Bound states of a network with nine attractive vertices and two leads

The wires are AB, BC, EF, EG of length 1; AD, AJ, BD, CE, EH, FH, GI, HK, IJ of length 2. Half-infinite leads start at A and I. A continuous ψ has the energy ∫ψ′² + Σαψ(vertex)², with α = −2 at C, D, E, F, G, H, I, J and K; α = 0 at A and B. Count the levels λ = −κ² below the continuum, and bound them.

Bounds on λ and κ are rounded outwards (lower ones down, upper ones up), and for the supersolution κ coth κℓ is rounded down and κ/sinh κℓ up. Percentages and factors come from the printed bounds, and are rounded up.

For given vertex values, named after the vertices, the least energy is approached with ψ linear on the wires and nearly constant on the leads:

2A² + 5B²/2 − C²/2 − D² + E² − F²/2 − G²/2 − H²/2 − I² − J² − 3K²/2 − 2AB − AD − AJ − 2BC − BD − CE − 2EF − 2EG − EH − FH − GI − HK − IJ
= −(3/2)(K + H/3)² − (1/2)(C + 2B + E)² − (D + A/2 + B/2)² + (9/4)(A − B/3 − 2J/9)² + (9/2)(B + 2E/9 − J/27)² − (1/2)(F + 2E + H)² + (1/6)(H + 3E)² + (16/9)(E − 9G/16 + J/48)² − (17/16)(G + 8I/17 − J/51)² − (13/17)(I + 2J/3)² − (7/9)J².

With seven negative squares, there are exactly seven negative levels.

Cutting every wire at its midpoint lowers all levels, and forcing ψ = 0 at a vertex's neighbours raises the lowest. Either way, each attractive vertex is left at the centre of a star, whose κ solves one equation.

vertex | cut star | pinned star
C, F, G | κ[tanh(κ/2) + tanh(κ)] = 2, κ ≤ 1.362 | κ[coth(κ) + coth(2κ)] = 2, κ ≥ 0.742
D, J | κ[2 tanh(κ)] = 2, κ ≤ 1.2 | κ[2 coth(2κ)] = 2, κ ≥ 0.957
E | κ[2 tanh(κ/2) + 2 tanh(κ)] = 2, κ ≤ 0.888 | unbound: Σ1/ℓ = 3 ≥ 2
H | κ[3 tanh(κ)] = 2, κ ≤ 0.92 | κ[3 coth(2κ)] = 2, κ ≥ 0.517
I | κ[1 + 2 tanh(κ)] = 2, κ ≤ 0.843 | κ[1 + 2 coth(2κ)] = 2, κ ≥ 0.583
K | κ[tanh(κ)] = 2, κ ≤ 2.066 | κ[coth(2κ)] = 2, κ ≥ 1.99

So −4.27 ≤ λ₁ ≤ −3.96.

For given vertex values, the least energy plus κ²∫ψ² is a quadratic form. Its matrix Q has the diagonal α + κ×(leads) + Σκ coth κℓ and the off-diagonals −κ/sinh κℓ. At κ = 2.01, (κ coth κℓ, κ/sinh κℓ) is (2.083, 0.549) for ℓ = 1; (2.011, 0.073) for ℓ = 2. Rounded down and applied to (1, 1, 1, 1, 1, 1, 1, 1, 1, 1, 20), Q gives

A: 8.115×1 − 0.549×1 − 0.073×(1 + 1) = 7.42
B: 6.177×1 − 0.549×(1 + 1) − 0.073×1 = 5.006
C: 2.094×1 − 0.549×1 − 0.073×1 = 1.472
D: 2.022×1 − 0.073×(1 + 1) = 1.876
E: 6.188×1 − 0.073×(1 + 1) − 0.549×(1 + 1) = 4.944
F: 2.094×1 − 0.549×1 − 0.073×1 = 1.472
G: 2.094×1 − 0.549×1 − 0.073×1 = 1.472
H: 4.033×1 − 0.073×(1 + 1 + 20) = 2.427
I: 4.032×1 − 0.073×(1 + 1) = 3.886
J: 2.022×1 − 0.073×(1 + 1) = 1.876
K: 0.011×20 − 0.073×1 = 0.147

Such a positive vector with no negative row (a supersolution) makes Q positive semidefinite, so λ₁ ≥ −4.0401. In general Q has one negative pivot for each level below −κ². Take the pivots from A to K.

At κ = 2.001 they are 8.08, 6.12, 2.03, 2.00, 6.15, 2.03, 2.03, 4.00, 4.00, 2.00, 0.0010, and at 2 the negative one is K's −4.6×10⁻⁷, so −4.0041 ≤ λ₁ ≤ −4.0000.
At κ = 1.121 they are 4.80, 3.78, 0.357, 0.250, 2.90, 0.303, 0.128, 0.391, 0.136, −0.253, 0.039, and at 1.12 the negative ones are I's −0.067 and K's −0.50, so −1.2567 ≤ λ₂ ≤ −1.2544.
At κ = 1.014 they are 4.43, 3.53, 0.168, 0.017, 1.39, −0.145, 1.69, 1.27, 1.03, 0.0011, −1.71, and at 1.013 the negative ones are F's −0.23, J's −0.0030 and K's −0.74, so −1.0282 ≤ λ₃ ≤ −1.0261.
At κ = 0.998 they are 4.38, 3.49, 0.140, −0.024, 3.21, 0.122, −0.297, 1.83, 1.08, 0.00049, −1.07, and at 0.997 the negative ones are D's −0.026, G's −0.36, J's −0.0046 and K's −1.0, so −0.9961 ≤ λ₄ ≤ −0.9940.
At κ = 0.882 they are 4.00, 3.23, −0.058, −0.013, 27.7, 0.154, 0.149, 0.101, −0.099, 0.639, −2.65, and at 0.881 the negative ones are C's −0.060, D's −0.019, H's −0.051, J's −0.26 and K's −0.59, so −0.7780 ≤ λ₅ ≤ −0.7761.
At κ = 0.833 they are 3.84, 3.13, −0.139, −0.195, 3.37, −0.120, 0.344, 0.542, −0.561, −0.048, 0.243, and at 0.832 the negative ones are C's −0.14, D's −0.20, F's −0.12, I's −0.60, J's −0.062 and K's −0.12, so −0.6939 ≤ λ₆ ≤ −0.6922.
At κ = 0.33 they are 2.51, 2.26, −0.821, −1.03, 1.50, −1.04, −0.637, 0.187, −0.274, −0.127, 0.029, and at 0.329 the negative ones are C's −0.82, D's −1.0, F's −1.0, G's −0.64, I's −0.28, J's −0.13 and K's −0.11, so −0.10890 ≤ λ₇ ≤ −0.10824.

Against those upper bounds, κ² of the deepest cut stars overstates the binding energies by at most 6.8%, 48%, 81%, 87%, 86%, a factor of 2.1 and a factor of 7.9, and the supersolution, with κ set just above the numerical ground state's, overstates the first by at most 1.1%.

With R the inverse of the zero-energy form's matrix, changing one α by −1/Rᵥᵥ makes that form singular, and a level passes through zero.

vertex | α | Rᵥᵥ | the count becomes
A | 0 | 37/91 | 8 for α < −91/37 ≈ −2.46
B | 0 | 3/13 | 8 for α < −13/3
C | −2 | −199/182 | 6 for α ≥ −216/199 ≈ −1.09
D | −2 | −73/91 | 6 for α ≥ −55/73 ≈ −0.753
E | −2 | 25/182 | 8 for α < −232/25 ≈ −9.28
F | −2 | 753/182 | 8 for α < about −2.24
G | −2 | −125/91 | 6 for α ≥ −159/125 ≈ −1.27
H | −2 | 7.236 | 8 for α < about −2.14
I | −2 | −171/91 | 6 for α ≥ −251/171 ≈ −1.47
J | −2 | −9/7 | 6 for α ≥ −11/9 ≈ −1.22
K | −2 | 25/182 | 8 for α < −232/25 ≈ −9.28